Three lower bounds compared for a quartic potential on the line

(a) A particle on the line has H = −d²/dx² + V with V = x⁴/4 + 4|x|³ + 4|x| (ħ²/2m = 1). E₀ is its lowest energy among odd states. Bound E₀ by a solvable potential, by a factorization and by Temple's inequality.
(b) As in (a), with V = x⁴/2 + 4|x|³ + 4|x|.

Bounds are rounded outwards (lower ones down, upper ones up), and energy variances are rounded up. Gaps, percentages and ratios of misses come from the rounded numbers as printed.

(a) Writing ψ = xf(|x|) makes f a radial function in 3 dimensions, with ∇²f = f″ + 2f′/x and weight x². Below, x stands for |x|.

The isotonic potential V₀ = 4624x²/625 − 99/(10000x²) has levels eₙ = (68/25)(4n + 149/50). Since
  x²(V − V₀ − 3/5) = x⁶/4 + 4x⁵ − 4624x⁴/625 + 4x³ − 3x²/5 + 99/10000 = (x − 3/4)²[(x − 1/5)²(x²/4 + 179x/40 + 11/25) + 14539x²/40000 + 659x/15000] + 3281x³/120000 + 1341x²/640000 ≥ 0
min–max gives E₀ ≥ 5066/625 + 3/5 = 5441/625.

For real W(x), integrating ‖f′ + Wf‖² by parts gives H = A†A + U, with A = d/dx + W and U = V + div W − W², where div W = W′ + 2W/x (it is enough to treat f that vanish near x = 0). As A†A ≥ 0, E₀ ≥ inf U, and a number lies under U if the difference can be written with no negative term. With W = kx² + bx + a, U = (1/4 − k²)x⁴ + (4 − 2bk)x³ − (2ak + b²)x² + (−2ab + 4k + 4)x + 3b − a² + 2a/x, and inf U is largest near a = 0.130, b = 2.32 and k = 0.437. For W = 13x²/30 + 23x/10 + 17/120,
  div W = 26x/15 + 69/10 + 17/(60x) and W² = 169x⁴/900 + 299x³/150 + 9743x²/1800 + 391x/600 + 289/14400
  U = 14x⁴/225 + 301x³/150 − 9743x²/1800 + 3049x/600 + 99071/14400 + 17/(60x)
  x(U − 222/25) = 14x⁵/225 + 301x⁴/150 − 9743x³/1800 + 3049x²/600 − 28801x/14400 + 17/60 = (x − 5/12)²[(x − 1)²(14x/225 + 247/1350) + 2(x − 383/450)² + 13/50625] + 2101x²/972000 + 1441x/388800 ≥ 0
so E₀ ≥ 222/25 = 8.88.

Let E₁ be the next level in this sector. The harmonic potential V₀ = 169x²/16 has levels eₙ = (13/4)(4n + 3). Since
  V − V₀ + 13/4 = x⁴/4 + 4x³ − 169x²/16 + 4x + 13/4 = (x − 4/3)²(x²/4 + 14x/3 + 107/144) + (25/36)(x − 5/3)² ≥ 0
min–max gives E₁ ≥ 91/4 − 13/4 = 39/2. If E₁ ≥ ρ, then (H − E₀)(H − ρ) ≥ 0, so a state of mean energy η < ρ and variance σ² gives Temple's bounds η − σ²/(ρ − η) ≤ E₀ ≤ η.

For f = (1 + 3x)φ with φ = e^(−3x), (H − 10)f = (3x⁵/4 + 49x⁴/4 + 4x³ + 12x² − 53x + 17)φ. Averaging over the normalized φ², ⟨xⁿ⁺¹⟩/⟨xⁿ⟩ = (n + 3)/6, so ⟨x⟩ = 1/2, ⟨x²⟩ = 1/3, ⟨x³⟩ = 5/18, ⟨x⁴⟩ = 5/18, ⟨x⁵⟩ = 35/108, ⟨x⁶⟩ = 35/81, ⟨x⁷⟩ = 35/54, ⟨x⁸⟩ = 175/162, ⟨x⁹⟩ = 1925/972 and ⟨x¹⁰⟩ = 1925/486. Then
  ‖f‖² = ⟨9x² + 6x + 1⟩ = 3 + 3 + 1 = 7
  (f, (H − 10)f) = ⟨9x⁶/4 + 75x⁵/2 + 97x⁴/4 + 40x³ − 147x² − 2x + 17⟩ = 35/36 + 875/72 + 485/72 + 100/9 − 49 − 1 + 17 = −73/36
  ‖(H − 10)f‖² = ⟨9x¹⁰/16 + 147x⁹/8 + 2497x⁸/16 + 116x⁷ + 461x⁶/2 − 1177x⁵ + 273x⁴/2 − 1136x³ + 3217x² − 1802x + 289⟩ = 1925/864 + 94325/2592 + 436975/2592 + 2030/27 + 16135/162 − 41195/108 + 455/12 − 2840/9 + 3217/3 − 901 + 289 = 474979/2592
so η = 10 + (−73/36)/7 = 2447/252 and σ² = (474979/2592)/7 − (73/252)² < 26.1. Thus E₀ ≥ 2447/252 − 26.1/(39/2 − 2447/252) > 7.04.

So 8.88 ≤ E₀ ≤ 9.72, a gap of 9.4% of the height above the bottom of the well. Numerically (uncertified) E₀ ≈ 8.935. On the same scale the lower bounds 8.70, 8.88 and 7.04 miss it by 2.6%, 0.62% and 21%, and the upper by 8.8%. Here the factorization comes 0.235/0.055 ≈ 4.3 times closer than the solvable potential.

(b) The isotonic potential V₀ = 76729x²/10000 − 99/(10000x²) has levels eₙ = (277/100)(4n + 149/50). Since
  x²(V − V₀ − 21/40) = x⁶/2 + 4x⁵ − 76729x⁴/10000 + 4x³ − 21x²/40 + 99/10000 = (x − 3/4)²[(x − 1/5)²(x²/2 + 99x/20 + 11/25) + 1276x²/1875 + 187x/7500] + 619x⁴/60000 + 2639x³/120000 ≥ 0
min–max gives E₀ ≥ 41273/5000 + 21/40 = 21949/2500.

With W = kx² + bx + a, U = (1/2 − k²)x⁴ + (4 − 2bk)x³ − (2ak + b²)x² + (−2ab + 4k + 4)x + 3b − a² + 2a/x, and inf U is largest near a = 0.137, b = 2.32 and k = 0.500. For W = x²/2 + 7x/3 + 1/8,
  div W = 2x + 7 + 1/(4x) and W² = x⁴/4 + 7x³/3 + 401x²/72 + 7x/12 + 1/64
  U = x⁴/4 + 5x³/3 − 401x²/72 + 65x/12 + 447/64 + 1/(4x)
  x(U − 449/50) = x⁵/4 + 5x⁴/3 − 401x³/72 + 65x²/12 − 3193x/1600 + 1/4 = (x − 1)²[(x − 1/3)²(x/4 + 47/24) + (3/8)(x − 5/18)²] + (1/32)(x − 1/3)² + 7x/1600 ≥ 0
so E₀ ≥ 449/50 = 8.98.

The harmonic potential V₀ = 9x² has levels eₙ = 3(4n + 3). Since
  V − V₀ + 1/2 = x⁴/2 + 4x³ − 9x² + 4x + 1/2 = (x − 1)²(x²/2 + 5x + 1/2) ≥ 0
min–max gives E₁ ≥ 21 − 1/2 = 41/2.

For f = φ = e^(−2x), (H + 4)f = (x⁴/2 + 4x³ + 4x + 4/x)φ. Averaging over the normalized φ², ⟨xⁿ⁺¹⟩/⟨xⁿ⟩ = (n + 3)/4, so ⟨1/x²⟩ = 8, ⟨1/x⟩ = 2, ⟨x⟩ = 3/4, ⟨x²⟩ = 3/4, ⟨x³⟩ = 15/16, ⟨x⁴⟩ = 45/32, ⟨x⁵⟩ = 315/128, ⟨x⁶⟩ = 315/64, ⟨x⁷⟩ = 2835/256 and ⟨x⁸⟩ = 14175/512. Then
  (f, (H + 4)f) = ⟨x⁴/2 + 4x³ + 4x + 4/x⟩ = 45/64 + 15/4 + 3 + 8 = 989/64
  ‖(H + 4)f‖² = ⟨x⁸/4 + 4x⁷ + 16x⁶ + 4x⁵ + 32x⁴ + 4x³ + 48x² + 32 + 16/x²⟩ = 14175/2048 + 2835/64 + 315/4 + 315/32 + 45 + 15/4 + 36 + 32 + 128 = 787583/2048
so η = −4 + 989/64 = 733/64 and σ² = 787583/2048 − (989/64)² < 146. Thus E₀ ≥ 733/64 − 146/(41/2 − 733/64) > −4.69.

So 8.98 ≤ E₀ ≤ 11.46, a gap of 27% of the height above the bottom of the well. Numerically (uncertified) E₀ ≈ 9.044. On the same scale the lower bounds 8.77, 8.98 and −4.69 miss it by 3.0%, 0.71% and 152%, and the upper by 27%. Here the factorization comes 0.274/0.064 ≈ 4.3 times closer than the solvable potential.